Electrons at fillings 1/4, 2/5 and 5/7 of the n = 1 Landau level, in a square quantum well

Spin-polarized electrons on the infinite plane are confined to the n = 1 Landau level, with ν particles per flux quantum. Lengths are in magnetic lengths ℓ, and energies in e²/ℓ. The heights z and z′ are averaged over the lowest subband of a well of width 4, with density ∝ sin²(πz/4). The pair potential is v(r) = ⟨1/√(r² + (z − z′)²)⟩, with transform v̂(k) = (2π/k)⟨exp(−k|z − z′|)⟩. The level's form factor is F = 1 − (1/2)x, with x = k². We bound ε, the least interaction energy per particle less the uniform mean field, in this projected model.

Bounds are rounded outwards: lower ones and their terms down, and upper ones (the trial states' energies) up. Gaps and percentages come from the printed numbers.

The guiding centres Rⱼ have a structure factor s = ⟨|Σⱼ exp(ik·Rⱼ)|²⟩/N ≥ 0, averaged over angles and without the mean density's peak. Write x = k² and [f] = ∫s f exp(−x/2) dx. A particle has on average aₘ = 2ν − 2(−1)ᵐ + [Lₘ] ≥ 0 partners of relative angular momentum m, with Laguerre's Lₘ(x). The statistics make aₘ = 0 for even m. Pairs of holes can't be negative in number either, so aₘ ≥ 8 − 4/ν for odd m. With U = (1 − (1/2)x)² v̂/(4π), ε = ε₀ + [U]/2, where ε₀ = −½∫U exp(−x/2) dx = −0.28842, rounded down. Since s ≥ 0, any W ≤ U has [W] ≤ [U]. A certificate is a W whose moment the constraints bound from below. Interval arithmetic proves each inequality for all x > 0.

Those are the pair constraints. For three-fermion operators O, ⟨O†O + OO†⟩ ≥ 0 gives matrix conditions on the same unknowns. T2 is for a pair with odd m and a hole with angular momentum j about it, up to some m + j. Its diagonal is aₘ/4 + [ψ] ≥ 1, where ψ = 2(i!/(i + l)!) xˡ Lᵢ⁽ˡ⁾(x)² exp(−x/2), i = min(m, j) and l = |m − j|. T1 is for three particles, up to some total angular momentum, and starts with 3a₁ + a₃ ≥ 16 − 16/(3ν).

ν = 1/4. Use T2 for m = 1 and j = 2, with ψ = x(2 − x)² exp(−x/2).
W = 0.0244L₀ + 0.00415L₁ + 0.0196L₂ + 0.0024L₃ + 0.0166ψ = 0.05055 − 0.05055x + 0.0268x²/2 − 0.0024x³/6 + 0.0166ψ ≤ U

x | 0.5 | 1 | 1.9 | 4 | 7.3 | 11.8 | 15
U | 0.2403 | 0.0637 | 0.0004 | 0.0807 | 0.3289 | 0.7179 | 1.006
W | 0.0431 | 0.0231 | 0.0003 | 0.0731 | 0.3285 | 0.7142 | 0.9806

So [W] = 0.0915 − 0.1011ν + 0.0024a₃ + 0.0166(a₁/4 + [ψ] − 1), and ε ≥ −0.28842 + 0.03311 = −0.25531.

ν = 2/5. Use T2 for m = 1 and j = 2, with ψ = x(2 − x)² exp(−x/2). The optimum with pair constraints alone violates it, with a₁/4 + [ψ] = 0.709.
W = 0.02514L₀ + 0.005245L₁ + 0.01933L₂ + 0.0022L₃ + 0.01822ψ = 0.051915 − 0.050505x + 0.02593x²/2 − 0.0022x³/6 + 0.01822ψ ≤ U

x | 0.5 | 1 | 1.9 | 4 | 6.8 | 10 | 13.4
U | 0.2403 | 0.0637 | 0.0004 | 0.0807 | 0.2880 | 0.5592 | 0.8611
W | 0.0458 | 0.0251 | 0.0004 | 0.0733 | 0.2880 | 0.5553 | 0.8600

So [W] ≥ 0.05135 + 0.00197a₃ + 0.01822(a₁/4 + [ψ] − 1) + 0.00023(3a₁ + a₃ − 8/3), and ε ≥ −0.28842 + 0.02567 = −0.26275.

ν = 5/7.
W = 0.04352L₀ + 0.00925L₁ + 0.03232L₂ + 0.00982L₃ + 0.00233L₄ + 0.00033L₅ = 0.09757 − 0.11432x + 0.07906x²/2 − 0.02244x³/6 + 0.00398x⁴/24 − 0.00033x⁵/120 ≤ U

x | 0.5 | 1 | 2.2 | 4 | 7.8 | 10 | 15 | 20.1
U | 0.2403 | 0.0637 | 0.0014 | 0.0807 | 0.3705 | 0.5592 | 1.006 | 1.472
W | 0.0498 | 0.0192 | 0.0013 | 0.0730 | 0.3705 | 0.5507 | 0.9616 | 1.445

So [W] ≥ 0.02471 + 0.00925(a₁ − 12/5) + 0.00982(a₃ − 12/5) + 0.00033(a₅ − 12/5), and ε ≥ −0.28842 + 0.01235 = −0.27607.

Upper bounds come from Hartree–Fock states. Uniform occupation gives νε₀, and each density wave adds its direct energy less its exchange.

State | ν = 1/4 | ν = 2/5 | ν = 5/7
uniform occupation | −0.0721 | −0.1153 | −0.2060
stripes | −0.2100 (period 5.3) | −0.2324 (period 5.1) | −0.2596 (period 5.2)
triangular Wigner crystal | −0.2318 | −0.2370 | −0.2665 (of holes)
triangular crystal of 2-particle bubbles | −0.2114 | −0.2401 | −0.2619 (of holes)
triangular crystal of 3-particle bubbles | −0.1716 | −0.2282 | −0.2493 (of holes)

Optimized lower bounds follow, first from the pair constraints up to a given m, and last with one group of them left out.

Constraints | ν = 1/4 | ν = 2/5 | ν = 5/7 | Time
s ≥ 0 alone | −0.2885 | −0.2885 | −0.2885 | –
m ≤ 1 | −0.2885 | −0.2885 | −0.2885 | 0.04 s
m ≤ 3 | −0.2562 | −0.2652 | −0.2765 | 0.05 s
m ≤ 5 | −0.2531 | −0.2650 | −0.2761 | 0.06 s
m ≤ 7 | −0.2531 | −0.2647 | −0.2759 | 0.06 s
m ≤ 11 | −0.2527 | −0.2647 | −0.2758 | 0.09 s
m ≤ 15 | −0.2524 | −0.2646 | −0.2757 | 0.1 s
m ≤ 19 | −0.2524 | −0.2646 | −0.2757 | 0.2 s
pairs and T1 to 15 | −0.2524 | −0.2633 | −0.2757 | 0.3 s
pairs and T2 to 4 | −0.2524 | −0.2627 | −0.2757 | 0.2 s
pairs and T2 to 10 | −0.2511 | −0.2588 | −0.2743 | 0.4 s
pairs and T1 to 15 and T2 to 16 | −0.2480 | −0.2564 | −0.2732 | 1.3 s
m ≤ 19 without the statistics' zeros | −0.2527 | −0.2648 | −0.2760 | –
m ≤ 19 without aₘ ≥ 0 | −0.2617 | −0.2671 | −0.2757 | –
m ≤ 19 without hole pairs | – | – | −0.2783 | –

With gaps relative to the best trial state's gain over uniform occupation:
At ν = 1/4, −0.2480 ≤ ε ≤ −0.2318 (10%); T1 and T2 close 21% of the gap that pairs leave.
At ν = 2/5, −0.2564 ≤ ε ≤ −0.2401 (13%); T1 and T2 close 33% of the gap that pairs leave.
At ν = 5/7, −0.2732 ≤ ε ≤ −0.2665 (11%); T1 and T2 close 27% of the gap that pairs leave.

The first amplitudes at the relaxations' optima are uncertified, and 0 means under 0.0005.

m | 1 | 3 | 5 | 7
pseudopotential Vₘ | 0.369 | 0.286 | 0.223 | 0.189
ν = 1/4: aₘ with pair constraints | 0 | 0 | 0.60 | 5.27
with T1 and T2 | 0 | 0 | 2.34 | 0.94
in the best trial state | 0.06 | 0.54 | 1.42 | 1.78
ν = 2/5: aₘ with pair constraints | 0.65 | 0 | 5.04 | 1.99
with T1 and T2 | 0.93 | 0.47 | 2.89 | 1.70
in the best trial state | 1.14 | 0.86 | 1.67 | 2.07
ν = 5/7: aₘ with pair constraints | 2.40 | 2.40 | 3.49 | 3.83
with T1 and T2 | 2.50 | 2.40 | 3.45 | 2.89
in the best trial state | 2.45 | 2.76 | 3.12 | 3.10